O(6) quantum rotors on the tetragonal lattice

Each site of the infinite tetragonal lattice (square layers directly above one another) has a unit vector n with 6 components, whose squared angular momentum L² has levels l(l + 4). A site has 4 in-plane bonds and 2 interlayer bonds.
H = ½ Σ L_i² − Σ_in-plane n_i·n_j − 2 Σ_interlayer n_i·n_j.
Bound the ground-state energy per site, e.

Bounds are rounded outwards (lower ones down, upper ones up). Gaps come from the printed bounds.

Write the coupling as −4n·γn, where the matrix γ has 1/8 on in-plane bonds and 1/4 on interlayer bonds. Then −1 ≤ γ ≤ 1, and dropping L² gives e ≥ −4. Next give each bond the share |γ_ij| of its ends' kinetic energy. Its ground state is rotation invariant, and there it is |γ_ij| times the pendulum L² − 8 cos θ, with cos θ = n_i·n_j, which is tridiagonal on the zonal harmonics C_l, since cos θ C_l = ((l + 4)C_(l+1) + l C_(l−1))/(2l + 4). Its off-diagonal entries are negative, so putting any positive numbers in place of the C_l bounds it by the least ratio of a row's value to its C_l. Successive ratios C_l/C_(l−1) = 0.229, 0.152, 0.108, 0.0936, 1, 1, … give at least −1.837. The shares add up to ½ per site, so e ≥ −0.919.

Completing a square gives L_i² ≥ div F_i − F_i² for any tangent field F_i. For a matrix B = b(γ), let F_i be the part of (Bn)_i tangent to the sphere, and s = n_i·(Bn)_i. Then L_i² ≥ 5(B_ii − s) + s² − (Bn)_i², and s² − 5s ≥ −25/4. What is left of H is a quadratic form in unit vectors, which its extreme eigenvalue bounds, so
e ≥ (5/2) tr b − 25/8 − ½ max(b² + 8γ),
with the trace taken per site and the maximum over −1 ≤ γ ≤ 1. Closed walks, with steps u = 1/8 and v = 1/4, give tr γ² = 4u² + 2v² = 3/16, tr γ⁴ = 36u⁴ + 48u²v² + 6v⁴ = 81/1024 and tr γ⁶ = 400u⁶ + 1080u⁴v² + 360u²v⁴ + 20v⁶ = 735/16384, while tr γ = tr γ³ = tr γ⁵ = 0.
b = 3.05 − 1.31γ has tr b = 3.05 and b² + 8γ = 9.3025 + 0.009γ + 1.7161γ² ≤ 11.028, so e ≥ −1.014.
b = 3.03 − 1.41γ − 0.51γ² has tr b ≈ 2.93438 and b² + 8γ = 9.1809 − 0.5446γ − 1.1025γ² + 1.4382γ³ + 0.2601γ⁴ ≤ 9.236, so e ≥ −0.408.
b = 2.96 − 1.35γ − 0.48γ² − 0.26γ³ has tr b = 2.87 and b² + 8γ = 8.7616 + 0.008γ − 1.0191γ² − 0.2432γ³ + 0.9324γ⁴ + 0.2496γ⁵ + 0.0676γ⁶ ≤ 8.762, so e ≥ −0.331.
The spherical model's b = √(8 − 8γ) has tr b ≥ 2.7478 by Gauss quadrature, so e ≥ −0.256, which is the spin-wave energy less 25/8.

From above, independent rotors with |ψ|² = exp(κ cos θ) have ⟨cos θ⟩ = m(κ) = I₃(κ)/I₂(κ) and energy (5/8)κm − 4m². At κ = 1.3, m = 0.2094 and e ≤ −0.005. Let h = 8γn. The Jastrow state |ψ|² = exp(½β Σ n·h) has, by parts, the energy ((5/8)β − ½)⟨n·h⟩. Take β = 0.35. Given the neighbours, n·h has the mean |h|m(β|h|). As m(x)/x falls, |h| ≤ 8, and ⟨h²⟩ ≥ 12 by Griffiths' inequality, ⟨n·h⟩ ≥ (3/2)m(2.8) ≥ 0.6089, and e ≤ −0.171. Let |ψ|² be the distribution of the directions of Gaussian vectors, each component with covariance R = (8 + 1.3 − 8γ)^(−1/2). Their correlation ρ ≥ 0.07028 and 0.1275 across bonds gives ⟨n_i·n_j⟩ = (75π/256)ρ ₂F₁(½, ½; 4; ρ²) ≥ 0.06470 and 0.1174. The kinetic energy is ⅛ of the Fisher information under rotations, which forgetting the lengths can't raise. So it is at most (15/4)(R_ii (R⁻¹)_ii − 1) ≤ 0.1897, and e ≤ 0.1897 − 2 × 0.06470 − 2 × 0.1174 ≤ −0.174.

The table collects the lower bounds, by the degree of b. Gaps to −0.174 are relative to the best trial state's |e|, 0.174.
method | e ≥ | gap | seconds
single bonds | −0.919 | 428% | –
degree 1 | −1.014 | 483% | 0.008
degree 2 | −0.408 | 134% | 0.008
degree 3 | −0.331 | 90% | 0.009
degree 5 | −0.274 | 57% | 0.02
degree 8 | −0.260 | 49% | 0.04
square root | −0.256 | 47% | 0.1
So −0.256 ≤ e ≤ −0.174. Second-order perturbation theory gives −(2 × 1 + 4)/30 ≈ −0.200, which isn't excluded. Spin waves give −4 + 5/2 × 2.748 ≈ 2.87, above a trial state.
The structure factor S(k) averages to n² = 1 over the zone. For k ≠ 0, reflection positivity caps each component's susceptibility at 1/ε, with ε = 8(1 − γ(k)), and its double commutator with H is 5/6. So S(k) ≤ ½√(30/ε), whose average is at most ½√30 × 0.4. That is 1.10, which doesn't prove long-range order.

With N components, the coupling scaled as N(N − 1), and the better lower bound's gap relative to the size of the upper bound:
N | factor | e ≥ (bonds) | e ≥ (square root) | e ≤ | state | gap
2 | 1/15 | −0.0643 | −0.0370 | −0.0118 | Jastrow | 214%
3 | 0.2 | −0.190 | −0.072 | −0.035 | Jastrow | 106%
5 | 2/3 | −0.617 | −0.180 | −0.114 | Jastrow | 58%
9 | 2.4 | −2.180 | −0.568 | −0.444 | Gaussian | 28%
16 | 8 | −7.205 | −1.783 | −1.556 | Gaussian | 15%
32 | 496/15 | −29.65 | −7.11 | −6.64 | Gaussian | 7.1%